A one-dimensional complex A₂B with contact forces

The real line holds two bosons A of mass 5 and charge −1 and one particle B of mass 9 and charge 4. H = Σpᵢ²/2mᵢ + Σgᵢⱼδ(xᵢ − xⱼ) over three pairs (ħ = 1), with the charges' products g(AA) = 1 and g(AB) = −4. Is A₂B stable, and where is the bottom E of its spectrum?

Decimal bounds, including those on the margin of stability, are rounded outwards (lower ones down, upper ones up). Percentages come from the printed bounds.

A pair of reduced mass μ has the cusp exp(−κ|x|), with κ = −μg: κ(AA) = −1 × 5/2 = −5/2 and κ(AB) = 4 × 45/14 = 90/7. So AB is bound at −½ × 90/7 × 4 = −180/7.

Hall–Post: the internal kinetic energy is the sum of the pairs' relative ones with weights (mᵢ + mⱼ)/19, and each weight divides that pair's energy. Dropping the AA repulsion leaves E ≥ −2 × (180/7)/(14/19) = −3420/49 ≥ −69.7960.

Barta: E is at least the least Hψ/ψ of any positive ψ. The product ψ of the three cusps cancels every δ, and decays in each gap at the rate a = Σκ of the pairs spanning it. With vᵢ = −∂ᵢ ln ψ/mᵢ, the two orderings up to reflection have
ordering | a | v | Hψ/ψ = −Σ½mv² | probability
AAB | 145/14, 180/7 | −29/14, −43/14, 20/7 | −4205/392 − 9245/392 − 1800/49 = −13925/196 | 29/65
ABA | 145/14, 145/14 | −29/14, 0, 29/14 | −4205/392 − 4205/392 = −4205/196 | 36/65
The least value, in AAB, proves E ≥ −13925/196 ≥ −71.0460. The probabilities go as 1/Πa, halved for ABA with no separate mirror image, and averaging gives E ≤ −15863/364 ≤ −43.5796.

The v need not be a gradient. Squaring ∂ᵢ + mᵢvᵢ proves E ≥ −max Σ½mv² whenever the separation speeds of two neighbours, before and after their exchange, add up to at least −2g: −2 for AA and 8 for AB. The optimum rounds to this, with v reversed and negated in mirror images.
ordering | v | Σ½mv²
AAB | −1.59, −2.59, 2.33 | 47.52055
ABA | −3.08, 0, 3.08 | 47.432
In AAB, for instance, AA has 2 × (−1) = −2 and AB has 4.92 + 3.08 = 8 with ABA. Hence E ≥ −47.52055.

For an upper bound, let the rate in a gap depend freely on the two groups that it separates: a = 12.3 for A–AB and 23.8 for B–A₂.
ordering | probability | v | Σ½mv² | contacts Σga
AAB | 0.5083 | −2.46, −2.3, 119/45 | 59.82 | 12.3 − 95.2 = −82.9
ABA | 0.4917 | −2.46, 0, 2.46 | 30.26 | −49.2 − 49.2 = −98.4
The unrounded entries give E ≤ −45.2371, and sums of 3, 8 and 24 such functions, with identical particles told apart and then symmetrized, give −45.8084, −45.9388 and −45.9670 (0.42 s).

Against E ≤ −45.9670, relative gaps are 52% for Hall–Post, 55% for Barta and 3.3% for the unrounded v, whose bound is −47.4847 (4 ms). Dropping the AA repulsion lowers that to −53.183. Uncertified, the optimum's multipliers (and the trial state) give probability 0.596 (0.538) to AAB and 0.404 (0.462) to ABA, while ⟨δ⟩ is 4.74 (5.82) for AA and 12.46 (12.22) for AB.

Thresholds are −180/7 for A + AB and 0 for B + A₂. So A₂B is stable, by at least 20.2527 and at most 21.7705, against A + AB.